Order of two Bloch levels at k = (1, 0, 0) in a face-centred orthorhombic lattice with space group Fmmm

A particle in the infinite continuum has H = −∇² + V, with

V = −4 C₁ − 4 C₂
C₁ = cos x cos y cos z
C₂ = cos 3x cos y cos z

The coordinates are the phases bᵢ·r of the conventional cell's reciprocal basis, so ∇² = ∂x² + 1.5∂y² + 2∂z², with energies in units of ħ²b₁²/2m. Reciprocal vectors G = (h, j, l) have integer entries that are all even or all odd, and |G|² = h² + 1.5j² + 2l².

At Bloch vector k = (1, 0, 0), sector A is even under (x, y, z) → (−x, y, z), (x, −y, z) and (x, y, −z). Sector B is even under (x, y, −z), and odd under (−x, y, z) and (−x, −y, z). Bound their lowest levels, E_A and E_B, and Δ = E_B − E_A.

Bounds are rounded outwards (lower ones down, upper ones up), and each term in a sum's upper bound is rounded up. Percentages and bounds on Δ come from the printed numbers.

Term by term, V ≥ v = −(4×1 + 4×1) = −8.

Sector A has symmetrized waves of kinetic energy 1, 3.5, 7, …, of which four are needed.

function | kinetic energy t | mean square
f₁ = cos x | 1 | 1/2
f₂ = cos y cos z | 3.5 | 1/4
f₃ = cos 2x cos y cos z | 7.5 | 1/8
f₄ = cos 4x cos y cos z | 19.5 | 1/8

C₁f₁ = (1/2) f₂ + (1/2) f₃
C₂f₁ = (1/2) f₃ + (1/2) f₄
Vf₁ = −2 f₂ − 4 f₃ − 2 f₄

So f₁ has energy θ = 1, and squared couplings (after normalization) w₂ = 2²/2 = 2, w₃ = 4²/4 = 4 and w₄ = 2²/4 = 1. Orthogonal to f₁, H ≥ t + v ≥ 3.5 − 8 = −4.5. By the Schur complement, any E below −4.5 with Σ w/(t + v − E) ≤ θ − E is a lower bound. At E = −4.91 the sum is 2/0.41 + 4/4.41 + 1/16.41 ≤ 4.879 + 0.908 + 0.061 = 5.848, and θ − E = 5.91, so E_A ≥ −4.91. Temple's inequality gives nothing from f₁, since −4.5, the bound on the sector's second level, doesn't exceed θ. V averages 0 in f₂, so f₁ + u f₂ has energy (1 − 2 u + 1.75 u²)/(1 + 0.5 u²), and u = 0.64 gives E_A ≤ 0.37.

Sector B starts at t = 1, 7, 7.5, …, of which three are needed.

function | t | mean square
g₁ = sin x | 1 | 1/2
g₂ = sin 2x cos y cos z | 7.5 | 1/8
g₃ = sin 4x cos y cos z | 19.5 | 1/8

C₁g₁ = (1/2) g₂
C₂g₁ = −(1/2) g₂ + (1/2) g₃
Vg₁ = −2 g₃

Here θ = 1, and w₃ = 2²/4 = 1. E must stay below 7 − 8 = −1. At E = −1.01 the sum is 1/12.51 ≤ 0.080, and θ − E = 2.01, so E_B ≥ −1.01. Temple fails, as −1 ≤ θ. V averages 0 in g₃, so g₁ + u g₃ has energy (1 − u + 4.875 u²)/(1 + 0.25 u²), and u = 0.11 gives E_B ≤ 0.95.

So far −1.38 ≤ Δ ≤ 5.86, which leaves the order open. Now let P project on a sector's n functions of least kinetic energy, listed above or not. Ritz's upper bound ignores the rest. Schur's lower bound keeps the couplings to them, but lowers V to −8 among them. Aronszajn's lowers W = V + 8 ≥ 0 to WP(PWP)⁻¹PW, and also bounds the second level, which Temple's inequality needs.

sector | n | Ritz (upper) | Schur | Aronszajn | Temple | (upper − best lower)/splitting | time
A | 1 | 1.00 | −4.91 | −4.62 | no bound | 403% | 5 ms
A | 3 | 0.34 | −2.28 | −1.79 | no bound | 153% | 5 ms
A | 8 | −0.33 | −0.52 | −0.50 | −0.94 | 12% | 5 ms
A | 18 | −0.4456 | −0.4523 | −0.4520 | −0.4957 | 0.46% | 6 ms
A | 41 | −0.45093 | −0.45108 | −0.45108 | −0.45297 | 0.011% | 9 ms
A | 91 | −0.45106265 | −0.45106291 | −0.45106291 | −0.45106899 | 1.9×10⁻⁵% | 21 ms
B | 1 | 1.00 | −1.01 | −1.01 | no bound | 144% | 4 ms
B | 3 | 1.000 | 0.843 | 0.906 | no bound | 6.7% | 5 ms
B | 7 | 1.000 | 0.902 | 0.906 | 0.820 | 6.7% | 5 ms
B | 16 | 0.94482 | 0.94454 | 0.94455 | 0.94314 | 0.019% | 6 ms
B | 38 | 0.944637 | 0.944587 | 0.944588 | 0.944219 | 0.0035% | 9 ms
B | 85 | 0.94459411 | 0.94459402 | 0.94459402 | 0.94459286 | 6.4×10⁻⁶% | 20 ms

Hence 1.39565667 ≤ Δ ≤ 1.39565702, and A is lower. Among all the levels at this k (uncertified), E_A is band 1 and E_B is band 2.

First-order perturbation theory gives Δ = 0, missing the splitting. Second order gives 1 − 2/2.5 − 4/6.5 − 1/18.5 ≈ −0.46944 for A, which is provably too low, by about 1.3% of |Δ|. For B it gives 1 − 1/18.5 ≈ 0.94595, which is provably too high, by about 0.097% of |Δ|.

Against E_A ≈ −0.4511, at n = 8 the Ritz value, −0.3324, is 0.1187 too high and the Schur bound, −0.5152, is 0.0641 too low. The omitted part of the state has mean kinetic energy 20 and mean potential −2.0 (uncertified), where the bound assumes −8. Giving every omitted function the least of their kinetic energies, 15.5, makes the Schur bound −0.6129, which multiplies its error by 2.5.